Building the Kantorovich potential of three electrons on 11 sites of a simple cubic lattice

A finite lattice model has three electrons, at most one per site. The sites are A (2,0,0), B (0,0,1), C (1,0,1), D (2,0,1), E (2,1,1), F (1,0,2), G (2,0,2), H (1,1,2), J (2,1,2), K (4,1,2), L (3,1,3). The Coulomb pair energy 100/r is rounded to w = 100, 71, 58, 50, 45, 41, 33, 32, 30, 27, 24 at squared distances r² = 1, 2, 3, 4, 5, 6, 9, 10, 11, 14, 18. The mean occupations are ρ = A 0.55, B 0.15, C 0.25, D 0.3, E 0.3, F 0.15, G 0.25, H 0.2, J 0.65, K 0.1, L 0.1. A plan is a mixture of configurations (lists of occupied sites) with these means, and V is the least mean repulsion of any plan. No quantum state with these occupations has less.

The pair energies are
   B   C   D   E   F   G   H   J  K  L
A 45  71 100  71  45  50  41  45 33 30
B    100  50  45  71  45  58  41 24 27
C        100  71 100  71  71  58 30 33
D            100  71 100  58  71 41 41
E                 58  71  71 100 45 45
F                    100 100  71 32 41
G                         71 100 45 58
H                            100 33 45
J                                50 71
K                                   71

Given any potential u on the sites, call a configuration's repulsion minus its sum of u its net energy. If c is the lowest of the 165 net energies, averaging gives V ≥ c + Σ u_i ρ_i. Start from the Hartree potential Σ_{j≠i} w_ij ρ_j, rounded: u = A 139, B 144, C 196, D 219, E 208, F 198, G 208, H 193, J 164, K 117, L 138. The lowest is DHL, with c = 144 − 219 − 193 − 138 = −406, so V ≥ −406 + 527.55 = 121.55.

If every lowest configuration has at most k electrons in a set S, but ρ(S) > k, raising u on S by δ gains δ(ρ(S) − k), until a fuller configuration ties. Each step scans many sets for an S with a large gain. It lists the configurations that are lowest, then one that ties with them soonest and its present net energy.
1. S = AJ has ρ = 1.2 but gets none from DHL. AGH has 1 there, at 162 − 139 − 208 − 193 = −378, so δ = 28. Now u = (167, 144, 196, 219, 208, 198, 208, 193, 192, 117, 138), c = −406, V ≥ 155.15.
2. S = ACDEJK has ρ = 2.15 but gets 1 from AGH, DHL. AEF has 2 there, at 174 − 167 − 208 − 198 = −399, so δ = 7. Now u = (174, 144, 203, 226, 215, 198, 208, 193, 199, 124, 138), c = −413, V ≥ 163.2.
3. S = ABCDJ has ρ = 1.9 but gets 1 from AEF, AGH, CEG, DHL. AFJ has 2 there, at 161 − 174 − 198 − 199 = −410, so δ = 3. Now u = (177, 147, 206, 229, 215, 198, 208, 193, 202, 124, 138), c = −416, V ≥ 165.9.
4. S = GJKL has ρ = 1.1 but gets at most 1 from AEF, AFJ, AGH, BDJ, CEG, DFJ, DHL. CJK has 2 there, at 138 − 206 − 202 − 124 = −394, so δ = 22. Now u = (177, 147, 206, 229, 215, 198, 230, 193, 224, 146, 160), c = −438, V ≥ 168.1.
5. S = EHJ has ρ = 1.15 but gets 1 from AFJ, AGH, BDJ, CEG, CJK, DFJ, DHL. EGH has 2 there, at 213 − 215 − 230 − 193 = −425, so δ = 13. Now u = (177, 147, 206, 229, 228, 198, 230, 206, 237, 146, 160), c = −451, V ≥ 170.05.
6. S = ACDEHJ has ρ = 2.25 but gets 2 from AFJ, AGH, BDJ, CEG, CJK, DFJ, DHL, EGH. ACJ has 3 there, at 174 − 177 − 206 − 237 = −446, so δ = 5. Now u = (182, 147, 211, 234, 233, 198, 230, 211, 242, 146, 160), c = −461, V ≥ 171.3.
7. S = ADE has ρ = 1.15 but gets at most 1 from ACJ, AFJ, AGH, BDJ, CEG, CJK, DFJ, DHL, EGH. AEG has 2 there, at 192 − 182 − 233 − 230 = −453, so δ = 8. Now u = (190, 147, 211, 242, 241, 198, 230, 211, 242, 146, 160), c = −469, V ≥ 172.5.
8. S = ABEHJKL has ρ = 2.05 but gets at most 2 from ACJ, AEG, AFJ, AGH, BDJ, CEG, DFJ, DHL, EGH. AEH has 3 there, at 183 − 190 − 241 − 211 = −459, so δ = 10. Now u = (200, 157, 211, 242, 251, 198, 230, 221, 252, 156, 170), c = −489, V ≥ 173.
9. S = EJKL has ρ = 1.15 but gets at most 1 from ACJ, AEG, AEH, AFJ, AGH, BDJ, DHL, EGH. DJK has 2 there, at 162 − 242 − 252 − 156 = −488, so δ = 1. Now u = (200, 157, 211, 242, 252, 198, 230, 221, 253, 157, 171), c = −490, V ≥ 173.15.
10. S = EJL has ρ = 1.05 but gets 1 from ACJ, AEG, AEH, AFJ, BDJ, DHL, DJK, EGH. AEJ has 2 there, at 216 − 200 − 252 − 253 = −489, so δ = 1. Now u = (200, 157, 211, 242, 253, 198, 230, 221, 254, 157, 172), c = −491, V ≥ 173.2.
11. S = BCEFKL has ρ = 1.05 but gets 1 from ACJ, AEG, AEH, AEJ, AFJ, BDJ, DHL, DJK, EGH. CEJ has 2 there, at 229 − 211 − 253 − 254 = −489, so δ = 2. Now u = (200, 159, 213, 242, 255, 200, 230, 221, 254, 159, 174), c = −493, V ≥ 173.3.

No set is short now, yet the lowest configurations still can't be mixed into ρ. Maximizing over all potentials at once, a linear program, gives u = (200, 163, 209, 234, 251, 196, 230, 221, 254, 163, 178), c = −489 and V ≥ 173.5. Its lowest configurations do yield a plan, which attains that bound:
probability | configuration | repulsion | sum of u
0.2 | ACJ | 71 + 45 + 58 = 174 | 663
0.15 | AFJ | 45 + 45 + 71 = 161 | 650
0.15 | BDJ | 50 + 41 + 71 = 162 | 651
0.1 | AEG | 71 + 50 + 71 = 192 | 681
0.1 | DJK | 71 + 41 + 50 = 162 | 651
0.1 | EGH | 71 + 71 + 71 = 213 | 702
0.05 | AEH | 71 + 41 + 71 = 183 | 672
0.05 | AGJ | 50 + 45 + 100 = 195 | 684
0.05 | CEL | 71 + 33 + 45 = 149 | 638
0.05 | DHL | 58 + 41 + 45 = 144 | 633
Hence V = 0.2·174 + 0.15·161 + 0.15·162 + 0.1·192 + 0.1·162 + 0.1·213 + 0.05·183 + 0.05·195 + 0.05·149 + 0.05·144 = 173.5, which is 90.37 below the mean field, Σ_{i<j} w_ij ρ_i ρ_j ≈ 263.87. Relative to that 90.37, the gap was 57% initially, 8.4% after step 3, 2.4% after step 6, 0.39% after step 9 and 0.22% after step 11.

Other starting points would have given:
trial potential | u, rounded | lowest | V ≥ | gap
zero | 0, 0, 0, 0, 0, 0, 0, 0, 0, 0, 0 | ABK, ABL | 102 | 79%
the Fermi–Amaldi potential, 2/3 of Σ_{j≠i} w_ij ρ_j | 93, 96, 131, 146, 139, 132, 139, 129, 110, 78, 92 | DHL | 129.65 | 49%
the potential of ρ less the one unit of charge nearest the site (its own first) | 98, 84, 126, 149, 138, 117, 133, 113, 129, 71, 76 | DHK | 155.05 | 20%